The transverse-field Ising model on a 13-site fragment of the face-centred cubic lattice, at Γ = 1.5

With Pauli matrices on 13 sites, H = C − Γ Σ Xᵢ and C = Σ J ZᵢZⱼ over 18 bonds:
J = 2 on 1–2, 2–3, 5–10, 6–10, 8–12, 12–13
J = 1 on 1–4, 3–4, 4–9, 5–7, 6–7, 7–9, 8–11, 9–11, 11–13
J = −1 on 2–4, 7–10, 11–12
Bound the lowest energy E₀.

Bounds are rounded outwards (lower ones down, upper ones up), and the values g(b) are rounded down before they are summed. Errors come from the printed bounds.

C is least, −24, in 2 configurations, such as {2,4,7,10,11,12} down. So −24 − 13×1.5 = −43.5 ≤ E₀ ≤ −24. Give each site half of its bonds' energy, of size at most ½Σ|J|. Xᵢ anticommutes with that, so E₀ ≥ −7×√(1.5² + 1.5²) − 3×√(1.5² + 2²) − 3×√(1.5² + 2.5²) ≥ −31.096.

No off-diagonal element is positive, so E₀ ≥ min Hψ/ψ over configurations, for any ψ > 0 (Barta). Take ψ = r^(C/2) with r = 0.734. If flipping site i raises C by 2bᵢ, then Hψ/ψ = Σ g(bᵢ) with g(b) = −b/2 − 1.5×0.734ᵇ, which is at least −2.82 at b = 5, −2.436 at 4, −2.094 at 3, −1.809 at 2, −1.601 at 1, −1.5 at 0, −1.544 at −1, −1.785 at −2, −2.294 at −3, −3.168 at −4, −4.541 at −5. The worst configuration at 9 of the 22 values of C:
C | configurations | down spins of the worst | Hψ/ψ
−24 | 2 | {2,4,7,10,11,12} | 3g(5) + 3g(4) + 7g(3) ≥ −30.426
−22 | 6 | {2,4,5,6,11,12} | 3g(5) + 2g(4) + 6g(3) + g(2) + g(1) ≥ −29.306
−20 | 6 | {1,3,5,6,11,12} | 3g(5) + g(4) + 6g(3) + 2g(2) + g(−1) ≥ −28.622
−14 | 96 | {2,4,7,10,11} | 2g(5) + 2g(4) + 5g(3) + g(2) + 2g(−1) + g(−5) ≥ −30.42
−10 | 282 | {2,4,7,10} | 2g(5) + 2g(4) + 4g(3) + g(1) + g(−2) + 3g(−3) ≥ −29.156
−4 | 732 | {2,4,7,11} | g(5) + g(4) + 3g(3) + 2g(2) + 4g(−1) + 2g(−5) ≥ −30.414
−2 | 954 | {1,2,3,5,6,9,11} | g(5) + g(4) + 2g(3) + g(2) + g(1) + g(0) + 4g(−1) + 2g(−5) ≥ −29.612
4 | 996 | {2,7,11} | g(3) + 2g(2) + 3g(1) + 4g(−1) + g(−4) + 2g(−5) ≥ −28.941
18 | 2 | {} | 3g(−2) + 10g(−3) ≥ −28.295
The other 13 values of C give at least −30.408, so Barta's bound is E₀ ≥ −30.426.

The eigenvector certifies −28.28683 ≤ E₀ ≤ −28.28682. It has mean X ≈ 0.47, and weight ≈ 0.45 on the 2 minima of C. Optimized Barta and Rayleigh bounds, with sizes counted after symmetry, and errors from that upper end relative to the 4.28682 that it gains below −24:
  log ψ ∝ C (1 parameter): −30.415 (50%) and −27.662 (15%)
  a weight per bond (4 parameters): −30.040 (41%) and −27.722 (13%)
  + ZᵢZⱼ at distance 2 (8 parameters, 0.1 s): −28.918 (15%) and −28.025 (6.1%)
  + all ZᵢZⱼ (13 parameters): −28.809 (12%) and −28.187 (2.3%)
  + any function of each bᵢ (17 parameters, 0.3 s): −28.517 (5.4%) and −28.240 (1.1%)
Minimizing ⟨H⟩ subject only to ⟨O†O⟩ ≥ 0 needs no enumeration. It gives −28.999 (17%; 43 moments) with O spanned by 1 and single Paulis, −28.999 (17%; 76 moments) with bond ZZ too and −28.394 (2.5%; 370 moments, 1 s) with all bond strings.

The two simple lower bounds at other fields, each retuned:
Γ | anticommutation ≥ | r | Barta ≥ | E₀ ≤
0.25 | −24.23 | 0.49 | −24.28 | −24.11
1 | −27.41 | 0.669 | −27.10 | −25.85
3 | −46.02 | 0.8423 | −44.90 | −42.69
10 | −132.31 | 0.9502 | −131.79 | −130.95